Confining the equilibrium size of ¹B₁u in two electrons on four charges 2/3 (60° rhombus)

Two electrons move in the continuum around fixed point charges: X(1), X(2), X(3) and X(4) go round a rhombus of side R, whose angle at X(1) is 60°. In atomic units Ĥ = h₁ + h₂ + 1/r₁₂ + C/R, with h = −∇²/2 − (2/3)/r_X(1) − (2/3)/r_X(2) − (2/3)/r_X(3) − (2/3)/r_X(4). Here C/R is the centres' exact repulsion, so C is 5·(4/9)/1 + (4/9)/1.732 ≈ 2.479. The point group is D2h, with X(1) at (0.87, 0, 0)R, X(2) at (0, 0.50, 0)R, X(3) at (−0.87, 0, 0)R and X(4) at (0, −0.50, 0)R. E(R) is the lowest level in ¹B₁u (transforming like z). Where is its minimum, with the shape held fixed?

Bounds are rounded outwards (lower ones down, upper ones up), C is rounded down in the bound for small R, and each chord's constant term comes from its rounded slope. Gaps and the percentage come from the printed numbers, and the gaps are rounded up.

At each size, h is replaced by certified lower bounds on its levels, and 1/r₁₂ by the smaller (Q r₁₂ Q)⁻¹ on a set Q of orbital pairs. That is Bazley's lower bound on E, and it also gives a ρ below the next level. A normalized ψ of K correlated Gaussians gives the upper bound λ, with residual r = (Ĥ − λ)ψ. For a shift c that makes Ĥ + c positive, (Ĥ − E)(Ĥ − ρ)/(Ĥ + c) ≥ 0. This weighted form of Temple's inequality puts E within the gap μ(ρ + c)/(ρ − λ) of λ, for a certified μ ≥ ⟨r|(Ĥ + c)⁻¹|r⟩, rounded up far enough to cover the rounding of λ. An uncertified scan with a small basis locates the well and guides the choice of sizes. At R = 3.43, where ρ = −0.353 and c = 1.788:

K | λ | weighted gap
8 | −0.3968 | 0.00456·1.435/0.0438 ≤ 0.1494
16 | −0.3987 | 0.00108·1.435/0.0457 ≤ 0.0340
32 | −0.39917 | 0.000214·1.435/0.04617 ≤ 0.00666
64 | −0.39924 | 4.21×10⁻⁵·1.435/0.04624 ≤ 0.00131
128 | −0.399254 | 9.67×10⁻⁶·1.435/0.046254 ≤ 0.000301

The well's lowest upper bound is U = −0.399254, at R = 3.43. Other sizes, each with its own c, can do with fewer Gaussians where they lie well above that:

R | Bazley | ρ | K | λ | weighted gap | best lower bound L | seconds
1.6 | −0.2288 | −0.104 | 8 | −0.2195 | 0.00523·2.647/0.1155 ≤ 0.1199 | −0.2288 | 11
2.8 | −0.3948 | −0.335 | 128 | −0.390802 | 7.59×10⁻⁶·1.59/0.055802 ≤ 0.000217 | −0.391019 | 65
3.25 | −0.4030 | −0.350 | 128 | −0.398706 | 6.78×10⁻⁶·1.478/0.048706 ≤ 0.000206 | −0.398912 | 60
3.43 | −0.4032 | −0.353 | 128 | −0.399254 | 9.67×10⁻⁶·1.435/0.046254 ≤ 0.000301 | −0.399555 | 65
3.63 | −0.4025 | −0.354 | 128 | −0.398739 | 8.18×10⁻⁶·1.414/0.044739 ≤ 0.000259 | −0.398998 | 63
4.1 | −0.3978 | −0.356 | 128 | −0.394493 | 9.96×10⁻⁶·1.35/0.038493 ≤ 0.000350 | −0.394843 | 58
6 | −0.3668 | −0.367 | 8 | −0.3624 | no bound | −0.3668 | 14
12 | −0.3285 | −0.329 | 32 | −0.317 | no bound | −0.3285 | 34

Scaling lengths by R turns R²Ĥ into a kinetic energy plus R times a fixed potential, so R²E is concave and lies above its chords. Between sizes a and b, R²(E − U) is therefore at least its own chord less |U|(R − a)(b − R). Give each size with L > U the reach w = R√((L − U)/|U|), rounded down. By Cauchy–Schwarz, E stays above U between two sizes whose reaches add up to more than the step between them:

R | L − U | w | w + next w, against the step
1.6 | 0.170454 | 1.04 | 1.442 > 1.2
2.8 | 0.008235 | 0.402 | 0.4971 > 0.45
3.25 | 0.000342 | 0.0951 | —
3.43 | −0.000301 | no reach | —
3.63 | 0.000256 | 0.0919 | 0.5219 > 0.47
4.1 | 0.004411 | 0.43 | 2.14 > 1.9
6 | 0.032454 | 1.71 | 6.76 > 6
12 | 0.070754 | 5.05 | —

For small R, uniting the centres and dropping the electrons' repulsion (1s², charge 8/3) gives E ≥ −64/9 + 2.4788/R, which is at least 1.15 up to R = 0.3. Its reach there is 0.59, and 1.63 > 1.3 joins it to R = 1.6. Over R ≤ 12, then, E is lowest between R = 3.25 and 3.63 (±5.5%), which proves a local minimum. The chords there, rounded down to R²E ≥ 4.583458 − 2.706759R and 4.848947 − 2.784161R, keep E above −0.39962 and −0.39966, so that minimum is in [−0.39966, −0.399254]. Reaching R = 12 from there costs at least 0.070754. The minimum is at least 0.04478 above separated centres with one 1s electron on a charge 2/3 and one 1s electron on another charge 2/3 (−2/9 − 2/9 = −4/9). Bazley's bounds alone first exceed U at R = 2.8 and 4.1, going outwards.